Sum-rule bounds on the Van Vleck susceptibility of ozone

Ozone, O₃, lies in the yz plane, with z pointing from O along the bisector of its two equal bonds. It has O–O′ = 1.25 Å and ∠O′OO′ = 118°. Ĥ is the Coulomb Hamiltonian of 10 electrons (14 more are frozen) in 10 orbitals: 3b₂² 1b₁² 4b₂² 6a₁² 1a₂² of Hartree–Fock (RHF) in aug-cc-pVDZ, and the 5 virtual combinations spanning their coupled response to a magnetic field along z. Its rounded integrals define a finite-basis problem, not the continuum one. Energies are in Eh, with totals counted from E(RHF) = −224.298 Eh. The Fock levels are 3b₂ −0.812 (73% on O′), 1b₁ −0.800 (61% on O), 4b₂ −0.566 (100% on O′), 6a₁ −0.551 (81% on O′), 1a₂ −0.493 (100% on O′), v₁ −0.025 (60% on O′), v₂ 0.463, v₃ 0.615, v₄ 1.167 and v₅ 1.350. Percentages are uncertified weights of orbitals on sets of like atoms and, below, of vectors in excitations i → a of the RHF determinant (only the largest are listed).

ψ is the lowest of 4936 ¹A₁ states (in C₂v). An excited state n, at ω above it, has strength s = |⟨n|L_z|ψ⟩|², with the electrons' angular momentum taken about the centre of nuclear charge. Bound ξ_zz = ½Σs/ω in atomic units, from the sums m_k = Σsωᵏ, which are expectation values in ψ, and a sharp floor under ω. Bounds are rounded outwards. Widths are taken from the printed bounds; other table entries, intermediate steps and diagnostics use unrounded values.

L_z takes ψ into 4836 excited ¹A₂ states, as 21% 1a₂ → v₂, 21% 6a₁ → v₅ and 18% 4b₂ → v₄. The lowest (78% 4b₂ → v₁) has ω ≥ Δ = 0.119. Both ψ and Δ come from an untimed diagonalization, and are then verified. The sums are m₀ = 18.3681, m₁ = 18.5409, m₂ = 22.6021 and m₃ = 30.2042. Putting every ω at Δ gives Unsöld's ξ_zz ≤ ½m₀/Δ = 9.1840/0.119 ≈ 77.2. The mean is a₁ = m₁/m₀ = 1.0094, so by convexity ξ_zz ≥ 9.1840/1.0094 ≈ 9.09. With the variance b₁² = m₂/m₀ − a₁² ≈ 0.2116, the worst case is a 2×2 matrix with elements a₁, b₁ and a* that has one level at Δ. That needs a* = 0.119 + 0.2116/(1.0094 − 0.119) ≈ 0.357, so ξ_zz ≤ 9.1840/(1.0094 − 0.2116/0.3567) < 22.08. From m₃ the true element is a₂ ≈ 0.8918, and 9.1840/(1.0094 − 0.2116/0.8918) ≈ 11.8 is a lower bound again. In general the sums through m_2k fix k Lanczos steps, and ξ_zz = ½m₀/(a₁ − b₁²/(a₂ − b₂²/…)). As the derivatives of 1/ω alternate in sign, this is too low when cut off after a_k (Gauss), and too high when closed by the a* that puts a pole at Δ (Radau):
k | a_k | b_k | a* | ξ_zz ≥ | ≤ | width/middle
1 | 1.009 | 0.4600 | 0.3567 | 9.09 | 22.08 | 83%
2 | 0.8918 | 0.3633 | 0.3656 | 11.8 | 15.1 | 25%
3 | 1.494 | 1.112 | 1.215 | 12.3 | 13.9 | 12%
4 | 2.010 | 1.114 | 1.679 | 12.68 | 13.55 | 6.6%
5 | 2.738 | 1.455 | 2.119 | 12.96 | 13.46 | 3.8%
6 | 3.370 | 1.658 | 2.317 | 13.14 | 13.42 | 2.1%
7 | 3.911 | 1.987 | 2.596 | 13.24 | 13.40 | 1.2%
8 | 4.469 | 2.259 | 2.844 | 13.302 | 13.388 | 0.64%
9 | 4.745 | 2.363 | 3.057 | 13.333 | 13.382 | 0.37%

The 9 steps take 230 ms. At k = 2, Gauss puts the rounded strengths 8.02 at 0.487 and 10.35 at 1.414, and Radau 1.43 at 0.119, 8.25 at 0.677 and 8.69 at 1.470. The uncertified spectrum's main lines are 0.588 at 0.119 (78% 4b₂ → v₁), 1.84 at 0.462 (81% 3b₂ → v₁) and 3.91 at 0.551 (84% 1a₂ → v₂). Radau's pole at Δ gives 40% of its bound, and the real level 18% of ξ_zz. The upper side has 53% of the unrounded slack.

For comparison, coupled Hartree–Fock with all electrons and all of aug-cc-pVDZ gives ξ_zz = 23.0 (uncertified).